7 to 57 fermions held together by springs and a Gaussian core

N identical fermions move in the three-dimensional continuum at zero total momentum, with H = Σpᵢ²/2m + Σv(rᵢⱼ) over all pairs and v(r) = r² + 2 exp(−(r/0.5)²). Units are ħ = m = 1. They have four spin states. Bound the bottom E of the spectrum when these hold 2 + 2 + 2 + 1, 7 + 3 + 1 + 1, 4 + 4 + 3 + 2 or 35 + 15 + 5 + 2 particles.

Bounds are rounded outwards (lower ones down, upper ones up), with each boson energy in the summary rounded up. Gaps come from the printed numbers.

Pairs. At zero total momentum H is the sum over pairs of ap² + v with a = 2/N (Hall–Post), so an even pair is above that operator's lowest even level, and an odd pair above its lowest odd one. Even pairs outnumber odd ones by at most Σ(column − row) over the Young diagram whose columns are the spin populations.
Stars. H is also half the sum, over each choice of a central particle, of the others moving independently around it in ap² + v with a = 1/(N − 1) (Lévy-Leblond). They must fill its levels by Pauli's rule. Let Fₙ be the sum of the lowest n states; labels such as 1p count the levels within a partial wave. A spin state with n particles then contributes [(N − n)Fₙ + nFₙ₋₁]/2.
Upper bounds come from determinants of oscillator orbitals, the lowest being exp(−r²/2s), filled in the order x, y, z, xx, xy, xz, yy, …. With Q quanta, their internal kinetic energy is (Q + (3/2)(N − 1))/2s, and their potential energy is a sum of Talmi integrals Iₖ, the means of v in the densities r²ᵏ exp(−r²/2s). As v is convex in r², any tangent α + λr² lies below it, and that solvable problem bounds E from the same side (envelope theory).

N = 2 + 2 + 2 + 1. At a = 2/7 the even and odd levels are at least 1.907 and 2.775. The diagram gives 6, so on average at least 7.5 of the 21 pairs are odd, and E ≥ 13.5 × 1.907 + 7.5 × 2.775 ≥ 46.55. At a = 1/6 the lowest states are at or above 1.599 (1s) and 2.193 (1p ×3), so E ≥ 7.5 F₂ + 6 F₁ = 7.5 × 3.792 + 6 × 1.599 ≥ 38.03. The determinant has Q = 3 and ⟨H⟩ = 6/s + (51/4)I₀ + 6I₁ + (9/4)I₂. At s = 0.302, I₀, I₁, … ≈ 1.2228, 1.6027, 2.1411, so ⟨H⟩ ≈ 19.868 + 30.024 and E ≤ 49.90. The tangent at r = 1.06 has α ≈ 0.1228 and λ ≈ 0.9106, so E ≥ 21α + 12√(14λ) ≥ 45.42.

N = 7 + 3 + 1 + 1. At a = 1/6 the even and odd levels are at least 1.599 and 2.193. The diagram gives −16, so at least 41 of the 66 pairs are odd, and E ≥ 25 × 1.599 + 41 × 2.193 ≥ 129.8. At a = 1/11 the lowest states are at or above 1.360 (1s), 1.729 (1p ×3) and 2.218 (1d ×5), so E ≥ 2.5 F₇ + 3.5 F₆ + 4.5 F₃ + 1.5 F₂ + 11 F₁ = 2.5 × 13.201 + 3.5 × 10.983 + 4.5 × 4.818 + 1.5 × 3.089 + 11 × 1.360 ≥ 112.7. The determinant has Q = 11 and ⟨H⟩ = 13.75/s + (41/2)I₀ + (73/2)I₁ − (5/2)I₂ + (23/2)I₃. At s = 0.232, I₀, I₁, … ≈ 1.110, 1.305, 1.675, 2.106, so ⟨H⟩ ≈ 59.3 + 90.4 and E ≤ 149.7. The tangent at r = 1.04 has α ≈ 0.1408 and λ ≈ 0.8943, so E ≥ 66α + 27.5√(24λ) ≥ 136.6.

N = 4 + 4 + 3 + 2. At a = 2/13 the even and odd levels are at least 1.562 and 2.122. The diagram gives 0, so at least 39 of the 78 pairs are odd, and E ≥ 39 × 1.562 + 39 × 2.122 ≥ 143.6. At a = 1/12 the lowest states are at or above 1.333 (1s) and 1.676 (1p ×3), so E ≥ 9 F₄ + 9 F₃ + 7 F₂ + F₁ = 9 × 6.361 + 9 × 4.685 + 7 × 3.009 + 1 × 1.333 ≥ 121.8. The determinant has Q = 9 and ⟨H⟩ = 13.5/s + (127/4)I₀ + 34I₁ + (49/4)I₂. At s = 0.231, I₀, I₁, … ≈ 1.1091, 1.3011, 1.6683, so ⟨H⟩ ≈ 58.44 + 99.89 and E ≤ 158.4. The tangent at r = 0.983 has α ≈ 0.2039 and λ ≈ 0.8323, so E ≥ 78α + 27√(26λ) ≥ 141.5.

N = 35 + 15 + 5 + 2. At a = 2/57 the even and odd levels are at least 1.130 and 1.286. The diagram gives −680, so at least 1138 of the 1596 pairs are odd, and E ≥ 458 × 1.130 + 1138 × 1.286 ≥ 1981. At a = 1/56 the lowest states are at or above 1.029 (1s), 1.107 (1p ×3), 1.242 (1d ×5), 1.415 (1f ×7), 1.525 (2s), 1.616 (1g ×9), 1.632 (2p ×3), 1.787 (2d ×5) and 1.837 (1h ×11), so E ≥ 11 F₃₅ + 17.5 F₃₄ + 21 F₁₅ + 7.5 F₁₄ + 26 F₅ + 2.5 F₄ + 27.5 F₂ + F₁ = 11 × 52.202 + 17.5 × 50.365 + 21 × 19.050 + 7.5 × 17.635 + 26 × 5.592 + 2.5 × 4.350 + 27.5 × 2.136 + 1 × 1.029 ≥ 2203. The determinant has Q = 141 and ⟨H⟩ = 112.5/s + ⟨V⟩. At s = 0.116, ⟨H⟩ ≈ 970 + 1925 and E ≤ 2895. The tangent at r = 0.932 has α ≈ 0.2772 and λ ≈ 0.7522, so E ≥ 1596α + 225√(114λ) ≥ 2525.

Summary. The first bound puts every pair in the even level. The gap is between the best lower bound and the upper one, relative to the trial state's kinetic energy.
N | no Pauli rule | parity | stars | envelope | upper bound | gap
2 + 2 + 2 + 1 | 40.04 | 46.55 | 38.03 | 45.42 | 49.90 | 17% (parity)
7 + 3 + 1 + 1 | 105.5 | 129.8 | 112.7 | 136.6 | 149.7 | 22% (envelope)
4 + 4 + 3 + 2 | 121.8 | 143.6 | 121.8 | 141.5 | 158.4 | 25% (parity)
35 + 15 + 5 + 2 | 1803 | 1981 | 2203 | 2525 | 2895 | 38% (envelope)
Subtracting the energy of a Gaussian state of as many bosons proves that antisymmetry costs at least 46.55 − 40.48 = 6.07 for N = 7, 136.6 − 107.6 = 29.0 for N = 12, 143.6 − 124.3 = 19.3 for N = 13 and 2525 − 1929 = 596 for N = 57.